Masses 1, 1 and 2 with charges 1, 2 and 2 in a 2D trap, at coupling 0.2

In the 2D continuum (ħ = 1), with no exchange symmetry imposed,
H = p₁²/2 + p₂²/2 + p₃²/4 + r₁²/2 + r₂² + r₃² + 0.4/r₁₂ + 0.4/r₁₃ + 0.8/r₂₃.
Bound the lowest energy E.

Final and intermediate bounds are rounded outwards (lower ones down, upper ones up), with their coefficients rounded in the safe direction. Gaps come from the printed bounds.

1. No repulsion. Dropping the positive repulsion leaves independent oscillators, so E ≥ (1 + √2 + 1) ≥ 3.414.

2. Tangents. By convexity in r², g/r ≥ 3g/(2d) − gr²/(2d³):
d = 1.5: 0.4/r₁₂ ≥ 0.4 − 0.119r₁₂²/2
d = 1.4: 0.4/r₁₃ ≥ 0.4285 − 0.146r₁₃²/2
d = 1.3: 0.8/r₂₃ ≥ 0.9230 − 0.365r₂₃²/2
The potential is then at least 1.7515 + Σ Kᵢⱼrᵢ·rⱼ/2, with K = [0.735, 0.119, 0.146; 0.119, 1.516, 0.365; 0.146, 0.365, 1.489].

3. A sum of squares. For symmetric B and the mass matrix M, Σ ‖(∇ⱼ + (Br)ⱼ)ψ‖²/(2mⱼ) ≥ 0 says that the kinetic energy plus r·BM⁻¹Br/2 is at least Σ Bᵢᵢ/mᵢ. B = [0.84, 0.05, 0.08; 0.05, 1.21, 0.18; 0.08, 0.18, 1.69] leaves
K − BM⁻¹B = [0.0237, 0.0093, 0.0022; 0.0093, 0.0332, −0.0089; 0.0022, −0.0089, 0.02215],
which is diagonally dominant, hence nonnegative. Dropping it, E ≥ 1.7515 + (0.84 + 1.21 + 1.69/2) ≥ 4.646.

4. A Gaussian trial state. In exp(−r·Cr/20), ⟨pᵢ²⟩ = Cᵢᵢ/10, and each Cartesian component has the covariance 5C⁻¹. A component of rᵢⱼ has the variance σ² = 5(C⁻¹ᵢᵢ + C⁻¹ⱼⱼ − 2C⁻¹ᵢⱼ), and ⟨1/rᵢⱼ⟩ = √(π/2)/σ. Take C = [8, 1, 1; 1, 11, 3; 1, 3, 15], whose leading minors are 8, 87, 1228, with C⁻¹ = [156, −12, −8; −12, 119, −23; −8, −23, 87]/1228.
Kinetic energy: 0.05(8 + 11 + 15/2) = 1.325
Trap: 5(156 + 2·119 + 2·87)/1228 ≤ 2.3128
Repulsion: √(122.8π)·(0.4/√299 + 0.4/√259 + 0.8/√252) ≤ 1.9324
So E ≤ 1.325 + 2.3128 + 1.9324 ≤ 5.571.

Result: 4.646 ≤ E ≤ 5.571. The gap is 42.9% of the trial energy's rise above step 1, 2.157.

Second case. With no exchange symmetry imposed,
H = p₁²/2 + p₂²/2 + p₃²/4 + r₁²/2 + r₂² + r₃² + 1/r₁₂ + 1/r₁₃ + 2/r₂₃.

1. No repulsion. As in the last case.

2. Tangents. By convexity in r², g/r ≥ 3g/(2d) − gr²/(2d³):
d = 1.6: 1/r₁₂ ≥ 0.9375 − 0.245r₁₂²/2
d = 1.6: 1/r₁₃ ≥ 0.9375 − 0.245r₁₃²/2
d = 1.5: 2/r₂₃ ≥ 2 − 0.593r₂₃²/2
The potential is then at least 3.875 + Σ Kᵢⱼrᵢ·rⱼ/2, with K = [0.51, 0.245, 0.245; 0.245, 1.162, 0.593; 0.245, 0.593, 1.162].

3. A sum of squares. B = [0.68, 0.13, 0.15; 0.13, 1.04, 0.33; 0.15, 0.33, 1.42] leaves
K − BM⁻¹B = [0.01945, −0.00335, −0.0064; −0.00335, 0.00905, −0.004; −0.0064, −0.004, 0.0224],
which is diagonally dominant, hence nonnegative. Dropping it, E ≥ 3.875 + (0.68 + 1.04 + 1.42/2) = 6.305.

4. A Gaussian trial state. Take C = [6, 2, 2; 2, 10, 4; 2, 4, 13], whose leading minors are 6, 56, 624, with C⁻¹ = [114, −18, −12; −18, 74, −20; −12, −20, 56]/624.
Kinetic energy: 0.05(6 + 10 + 13/2) = 1.125
Trap: 5(114 + 2·74 + 2·56)/624 ≤ 2.9968
Repulsion: √(62.4π)·(1/√224 + 1/√194 + 2/√170) ≤ 4.0885
So E ≤ 1.125 + 2.9968 + 4.0885 ≤ 8.211.

Result: 6.305 ≤ E ≤ 8.211. The gap is 39.7% of the trial energy's rise above step 1, 4.797.

Third case. With no exchange symmetry imposed,
H = p₁²/2 + p₂²/2 + p₃²/4 + r₁²/2 + r₂² + r₃² + 2/r₁₂ + 2/r₁₃ + 4/r₂₃.

1. No repulsion. As in the last case.

2. Tangents. By convexity in r², g/r ≥ 3g/(2d) − gr²/(2d³):
d = 2: 2/r₁₂ ≥ 1.5 − 0.25r₁₂²/2
d = 1.8: 2/r₁₃ ≥ 1.6666 − 0.343r₁₃²/2
d = 1.8: 4/r₂₃ ≥ 3.3333 − 0.686r₂₃²/2
The potential is then at least 6.4999 + Σ Kᵢⱼrᵢ·rⱼ/2, with K = [0.407, 0.25, 0.343; 0.25, 1.064, 0.686; 0.343, 0.686, 0.971].

3. A sum of squares. B = [0.59, 0.13, 0.24; 0.13, 0.97, 0.42; 0.24, 0.42, 1.2] leaves
K − BM⁻¹B = [0.0132, −0.0032, 0.0028; −0.0032, 0.018, −0.0046; 0.0028, −0.0046, 0.017],
which is diagonally dominant, hence nonnegative. Dropping it, E ≥ 6.4999 + (0.59 + 0.97 + 1.2/2) ≥ 8.659.

4. A Gaussian trial state. Take C = [5, 2, 2; 2, 9, 5; 2, 5, 11], whose leading minors are 5, 41, 330, with C⁻¹ = [74, −12, −8; −12, 51, −21; −8, −21, 41]/330.
Kinetic energy: 0.05(5 + 9 + 11/2) = 0.975
Trap: 5(74 + 2·51 + 2·41)/330 ≤ 3.9091
Repulsion: √(33π)·(2/√149 + 2/√131 + 4/√134) ≤ 6.9659
So E ≤ 0.975 + 3.9091 + 6.9659 = 11.85.

Result: 8.659 ≤ E ≤ 11.85. The gap is 37.8% of the trial energy's rise above step 1, 8.436.